An electron in a nanocrystal of cubic symmetry with 32 facets

In nm, the crystal is cut out by x + y + z ≤ 3 and 2x + y + z ≤ 5, with their images under every permutation and sign change of x, y and z. Bound the lowest eigenvalue λ of the continuum −∇² with hard walls, and the confinement energy 38.1λ/m meV for an effective mass of m = 0.13 electron masses.

Bounds are rounded outwards (lower ones down, upper ones up). Gaps, percentages and energies in meV come from the printed bounds.

facet | copies | corners | area | distance from (0, 0, 0) | copies×area/distance
x + y + z = 3 | 8 | (2, 1, 0), (1, 2, 0), (0, 2, 1), (0, 1, 2), (1, 0, 2), (2, 0, 1) | 3√3 | √3 | 24
2x + y + z = 5 | 24 | (5/2, 0, 0), (2, 1, 0), (2, 0, 1) | √6/4 | 5√6/6 | 36/5

The volume is 24 + 10 = 34, and a ball of that volume has a lower level (Faber–Krahn), so λ ≥ 2.443. A trial state that is constant on scaled copies of the surface gives λ ≤ π²Σ(area/distance)/(3×volume) ≈ π²×31.200/(3×34.000), at most 3.019.

The section at height z or −z has the area S = 16 − 8z for 0 ≤ z ≤ 1, 18 − 12z + 2z² for 1 ≤ z ≤ 2 and 50 − 40z + 8z² for 2 ≤ z ≤ 5/2. By Faber–Krahn in the plane it costs at least V = (2.4048255…)²π/S, so the lowest level of −f″ + Vf is a lower bound. With each slab's least V, integrate −f″ + Vf = 2.22f downwards from f(5/2) = 0:

down to z | largest S | V ≥ | −f′/f
2.4 | 0.08000 | 227 | 16.6
2.3 | 0.3200 | 56.7 | 8.80
2.2 | 0.7200 | 25.2 | 6.01
2.1 | 1.280 | 14.1 | 4.53
2 | 2.000 | 9.08 | 3.61
1.9 | 2.420 | 7.50 | 3.05
1.8 | 2.880 | 6.30 | 2.65
1.7 | 3.380 | 5.37 | 2.35
1.6 | 3.920 | 4.63 | 2.10
1.5 | 4.500 | 4.03 | 1.88
1.4 | 5.120 | 3.54 | 1.70
1.3 | 5.780 | 3.14 | 1.53
1.2 | 6.480 | 2.80 | 1.38
1.1 | 7.220 | 2.51 | 1.24
1 | 8.000 | 2.27 | 1.10
0.9 | 8.800 | 2.06 | 0.981
0.8 | 9.600 | 1.89 | 0.863
0.7 | 10.40 | 1.74 | 0.750
0.6 | 11.20 | 1.62 | 0.642
0.5 | 12.00 | 1.51 | 0.536
0.4 | 12.80 | 1.41 | 0.432
0.3 | 13.60 | 1.33 | 0.328
0.2 | 14.40 | 1.26 | 0.224
0.1 | 15.20 | 1.19 | 0.118
0 | 16.00 | 1.13 | 0.0089

With no node and f still growing at the middle, λ ≥ 2.22. Among states even under x → −x, y → −y and z → −z, Liu's Crouzeix–Raviart bound (7728 faces) puts the first two levels above 2.50 and 6.82. Given the second, Lehmann–Goerisch turns each Ritz upper bound into a lower one, here with polynomials on 36 tetrahedra:

degree | functions | lower | upper | gap/upper | time
2 | 67 | 2.615 | 2.670 | 2.1% | 20 ms
3 | 204 | 2.6347 | 2.6364 | 0.064% | 30 ms
4 | 458 | 2.63535 | 2.63573 | 0.014% | 50 ms
6 | 1461 | 2.635516 | 2.635578 | 0.0024% | 0.3 s

With 2.635516 ≤ λ ≤ 2.635578, the energy is 772.408 to 772.428 meV, of which Faber–Krahn proves 93% and the slices 84%. The lowest level that is odd under x → −x lies in [5.3156, 5.3172], by the same method, so it is 785.45 to 785.94 meV higher.